A sum of squares for two coupled anharmonic coordinates

(a) A particle in two dimensions has H = −∇² + V with V = x²y²/4 + y⁴/4 + x²y/4 + x²/2 (ħ²/2m = 1). E₀ is its lowest energy. Enclose E₀ between a sum of squares and a Gaussian.
(b) As in (a), with V = 4x²y² + y⁴/4 + x²y/4 + x²/2.

Bounds are rounded outwards (lower ones down, upper ones up). Gaps and percentages come from the rounded numbers as printed.

(a) For any real vector field W, H = ΣAᵢ†Aᵢ + U with Aᵢ = ∂ᵢ + Wᵢ and U = V + div W − |W|². So E₀ ≥ min U.

W = (13x/20, 13y/20) has div W = 13/10 and |W|² = 169x²/400 + 169y²/400, so
  U = x²y²/4 + y⁴/4 + x²y/4 + 31x²/400 − 169y²/400 + 13/10
    = (1/4)(y² − 169/200)² + (1/4)(xy + x/2)² + 3x²/200 + 179439/160000
and E₀ ≥ 179439/160000 > 1.12.

Upper bound. Let ψ² be Gaussian with variances (α, β) and mean (0, y₀), so that its kinetic energy is 1/(4α) + 1/(4β). Here ⟨V⟩ = y₀²α/4 + αβ/4 + y₀⁴/4 + 3y₀²β/2 + 3β²/4 + y₀α/4 + α/2. With α = 3/4, β = 1/2 and y₀ = 0, E₀ ≤ (1/3 + 1/2) + (3/32 + 3/16 + 3/8) = 143/96 < 1.49.

So 1.12 ≤ E₀ ≤ 1.49, a gap of 25% of the zero-point energy. Numerically (uncertified) E₀ ≈ 1.453. On the same scale the lower bound misses it by 23%, and the upper by 2.5%.

(b) W = (2x/3, 2y/3) has div W = 4/3 and |W|² = 4x²/9 + 4y²/9, so
  U = 4x²y² + y⁴/4 + x²y/4 + x²/18 − 4y²/9 + 4/3
    = (1/4)(y² − 8/9)² + 4(xy + x/32)² + 119x²/2304 + 92/81
and E₀ ≥ 92/81 > 1.13.

Upper bound. Here ⟨V⟩ = 4y₀²α + 4αβ + y₀⁴/4 + 3y₀²β/2 + 3β²/4 + y₀α/4 + α/2. With α = 1/3, β = 1/3 and y₀ = 0, E₀ ≤ (3/4 + 3/4) + (4/9 + 1/12 + 1/6) = 79/36 < 2.20.

So 1.13 ≤ E₀ ≤ 2.20, a gap of 51% of the zero-point energy. Numerically (uncertified) E₀ ≈ 2.111. On the same scale the lower bound misses it by 46%, and the upper by 4.2%.